Second-order bounds on the occupation of 14a′ in PH₂Cl

PH₂Cl has the mirror plane yz, with z pointing from P to Cl and the PH₂ bisector tilted by ω from −z towards +y. It has P–H = 1.43 Å, P–Cl = 2.10 Å, ∠HPH = 92° and ω = 80°. Ĥ is the Coulomb Hamiltonian of 8 electrons (26 more are frozen) in 7 orbitals: 11a′² 12a′² 4a″² 13a′² of Hartree–Fock (RHF) in cc-pVDZ, and the span of their 3 most occupied MP2 natural virtuals. Its rounded integrals define a finite-basis problem, not the continuum one. Energies are in Eh, with totals counted from E(RHF) = −801.414 Eh. The Fock levels are 11a′ −0.546 (56% on Cl), 12a′ −0.487 (78% on Cl), 4a″ −0.449 (84% on Cl), 13a′ −0.389 (58% on P), 14a′ 0.275 (66% on P), 5a″ 0.536 and 15a′ 0.680. Percentages are uncertified weights of orbitals on sets of like atoms and, below, of vectors in excitations i → a of the RHF determinant (only the largest are listed).

ψ is the lowest of 260 ¹A′ states (in Cs), and A is the occupation of 14a′, the number of electrons in that orbital. Operators are projected on these states. Enclose ⟨A⟩ in ψ with a width quadratic in the error of the trial states φ: the normalized Møller–Plesset wavefunctions through a given order. A sharp floor under the second level may be used. Bounds are rounded outwards. Widths are taken from the printed bounds; other table entries, intermediate steps and diagnostics use unrounded values.

As exceptions, shares of the width and ratios quoted in the text come from the printed numbers. The bound s on the sine of φ's angle to ψ is rounded up.

The one-electron matrix of A has the rounded eigenvalues 0 (×6), 1. Filling the unrounded ones from either end with 4 pairs gives A₋ = 0 ≤ A ≤ A₊ = 2. The second ¹A′ level (87% 13a′ → 14a′), rounded down, is β = 0.339. A verified Cholesky factorization of Ĥ − β plus a rank-one term proves that only ψ lies below it (this step needs the whole matrix, and is not timed below). Let E and a be the means in φ, r = (Ĥ − E)φ, σ = ‖r‖ and f = (A − a)φ. By Temple and Eckart, the sine of φ's angle to ψ is at most s = σ/√(σ² + (β − E)²).

For x ⊥ φ, subtracting [Ĥ, |x⟩⟨φ| − |φ⟩⟨x|] from A leaves ⟨A⟩ unchanged since ψ is an eigenstate (the hypervirial theorem). In φ, the mean becomes a′ = a − 2⟨r, x⟩ and the spread ρ = ‖f − Kx‖, where K is Ĥ − E projected off φ. Splitting ψ along and across φ then puts ⟨A⟩ between a′ ∓ 2sρ + s²(A∓ − a′ ∓ 2σ‖x‖), and solving Kx ≈ f removes the term linear in s.

Order 3 has E = −0.0353 and σ = 0.004905, so s = 0.004905/√(0.004905² + 0.3743²) ≈ 0.0132. It has a = 0.024039, ‖f‖ = 0.1982 and ⟨r, f⟩ = −0.000382. On f, K has mean 1.2134 and root mean square 1.2452, so the best multiple is x = (1.2134/1.2452²) f = 0.783 f, with ρ = 0.1982×√(1 − (1.2134/1.2452)²) ≈ 0.0445. With x minimizing ρ among m vectors f, Kf, …:
m | ms | ρ | ‖x‖ | a′ | 2sρ | lower | upper
0 | – | 0.198 | 0 | 0.024039 | 0.00519 | 0.018 | 0.030
1 | 2 | 0.0445 | 0.155 | 0.024638 | 0.00117 | 0.0234 | 0.0262
2 | 6 | 0.0153 | 0.173 | 0.024796 | 0.000400 | 0.0243 | 0.0256
4 | 11 | 0.00504 | 0.177 | 0.024823 | 0.000132 | 0.02468 | 0.02530
8 | 15 | 0.000384 | 0.179 | 0.024840 | 1.01×10⁻⁵ | 0.02482 | 0.02519
16 | 21 | 3.17×10⁻⁶ | 0.179 | 0.024840 | 8.32×10⁻⁸ | 0.02483 | 0.02518

At m = 8 the bounds are 0.024840 − 1.01×10⁻⁵ − 0.000172×(0.025 + 0.0018) and 0.024840 + 1.01×10⁻⁵ + 0.000172×(1.975 + 0.0018). The two terms in ρ are then 5.5% of the width, against 86% at m = 0. The last x is 29% 11a′² → 14a′², 20% 13a′² → 14a′² and 11% 11a′ 13a′ → 14a′², and its largest contributions to a′ − a are 0.00017 (13a′² → 14a′²), 0.00015 (11a′² → 14a′²) and 0.00014 (11a′ 13a′ → 14a′²).

Diagonalization gives 0.024862, from which these errors are counted. Each row uses the first m within 15% of its best width, and the last column divides its width by 0.0249, the distance from RHF's 0 to the uncertified true 0.0249 (A₋ or A₊ marks a bound no better than that):
φ | dimension | σ | s | error of a | of the last a′ | width at m = 0 | m used | lower | upper | relative width
RHF | 1 | 0.236 | 0.572 | −0.025 | −0.025 | 0.66 | 0 | A₋ | 0.66 | 27
order 1 | 51 | 0.0545 | 0.145 | −0.0093 | −0.0016 | 0.11 | 4 | 0.021 | 0.067 | 1.8
order 2 | 222 | 0.0158 | 0.0422 | −0.0027 | −0.00017 | 0.036 | 8 | 0.0246 | 0.0283 | 0.15
order 3 | 260 | 0.00490 | 0.0132 | −0.00082 | −2.1×10⁻⁵ | 0.012 | 8 | 0.02482 | 0.02519 | 0.015
order 4 | 260 | 0.00161 | 0.00430 | −0.00027 | −3.2×10⁻⁶ | 0.0036 | 16 | 0.024858 | 0.024895 | 0.0015

For RHF the commutator gains less than 15%. From order 1 to order 4, s falls 34-fold, the plain width 31-fold and the corrected one 1200-fold. The largest changes of occupation from RHF are 11a′ −0.017, 12a′ −0.011, 14a′ +0.025, 5a″ +0.010 and 15a′ +0.012 (uncertified).

Changing P–Cl from 2.10 Å, with new orbitals, order 4 gives:
P–Cl | RHF | range | s | m | ρ | a′ | lower | upper
2.50 Å | 0 | [0, 2] | 0.014 | 16 | 4.8×10⁻⁵ | 0.05285 | 0.05283 | 0.05321
2.80 Å | 0 | [0, 2] | 0.037 | 16 | 0.00026 | 0.0944 | 0.0942 | 0.0970
3.40 Å | 0 | [0, 2] | 0.32 | 8 | 0.0064 | 0.29 | 0.24 | 0.47

So ⟨A⟩ rises at each step from 2.10 Å to 3.40 Å.